Moments of a positive wave function for a sextic potential on the half-line

(a) A particle on the half-line x > 0, with ψ(0) = 0, has H = −d²/dx² + V with V = 4x⁶ + 4x⁴ + 2x² (ħ²/2m = 1). E₀ is its lowest energy. Enclose E₀ by the method of Handy and Bessis, with no trial state.
(b) As in (a), with V = 4x⁶ + 8x⁴ + 2x².

Bounds are rounded outwards (lower ones down, upper ones up). Gaps and percentages come from the rounded numbers as printed.

(a) Writing ψ = xf(x) makes f a radial function in 3 dimensions, with ∇²f = f″ + 2f′/x and weight x².

The lowest eigenfunction f is positive, so μₙ = (x²ⁿ e^(−x⁴/2 − x²/2), f) are moments of a positive measure; set μ₀ = 1. Moving H onto the test function gives Eμₙ = (H(x²ⁿ e^(−x⁴/2 − x²/2)), f), which fixes each next moment.

Eμ₀ = 3μ₀ + 11μ₁ gives μ₁ = (E − 3)/11. Now μ₁ ≥ 0, that is E ≥ 3.

Eμ₁ = −6μ₀ + 7μ₁ + 19μ₂ gives μ₂ = (E² − 10E + 87)/209. By Cauchy–Schwarz, μ₀μ₂ − μ₁² ≥ 0, that is −4E² + 2E + 393 ≥ 0. Its real zeros are near −9.67 and 10.165. It is negative for E ≥ 10.2, so E₀ < 10.2.

Eμ₂ = −20μ₁ + 11μ₂ + 27μ₃ gives μ₃ = (E³ − 21E² + 577E − 2097)/5643. By Cauchy–Schwarz, μ₁μ₃ − μ₂² ≥ 0, that is −4E⁴ + 42E³ + 2381E² − 12876E − 42417 ≥ 0. Its real zeros are near −22.1, −2.34, 7.4997 and 27.4. It is negative on [3, 7.49], so E₀ > 7.49.

So 7.49 ≤ E₀ ≤ 10.20, a gap of 33% of the zero-point energy. Numerically (uncertified) E₀ ≈ 8.319. On the same scale the lower bounds 3.00 and 7.49 miss it by 64% and 10%, and the upper by 23%.

(b) The lowest eigenfunction f is positive, so μₙ = (x²ⁿ e^(−x⁴/2 − x²), f) are moments of a positive measure; set μ₀ = 1. Moving H onto the test function gives Eμₙ = (H(x²ⁿ e^(−x⁴/2 − x²)), f), which fixes each next moment.

Eμ₀ = 6μ₀ + 8μ₁ gives μ₁ = (E − 6)/8. Now μ₁ ≥ 0, that is E ≥ 6.

Eμ₁ = −6μ₀ + 14μ₁ + 16μ₂ gives μ₂ = (E² − 20E + 132)/128. By Cauchy–Schwarz, μ₀μ₂ − μ₁² ≥ 0, that is −E² + 4E + 60 ≥ 0. Its real zeros are near −6.00 and 10.0000. It is negative for E ≥ 10.01, so E₀ < 10.01.

Eμ₂ = −20μ₁ + 22μ₂ + 24μ₃ gives μ₃ = (E³ − 42E² + 892E − 4824)/3072. By Cauchy–Schwarz, μ₁μ₃ − μ₂² ≥ 0, that is −E⁴ + 24E³ + 296E² − 4512E + 5616 ≥ 0. Its real zeros are near −15.5, 1.38, 9.0216 and 29.1. It is negative on [6, 9.02], so E₀ > 9.02.

So 9.02 ≤ E₀ ≤ 10.01, a gap of 11% of the zero-point energy. Numerically (uncertified) E₀ ≈ 9.268. On the same scale the lower bounds 6.00 and 9.02 miss it by 35% and 2.7%, and the upper by 8.0%.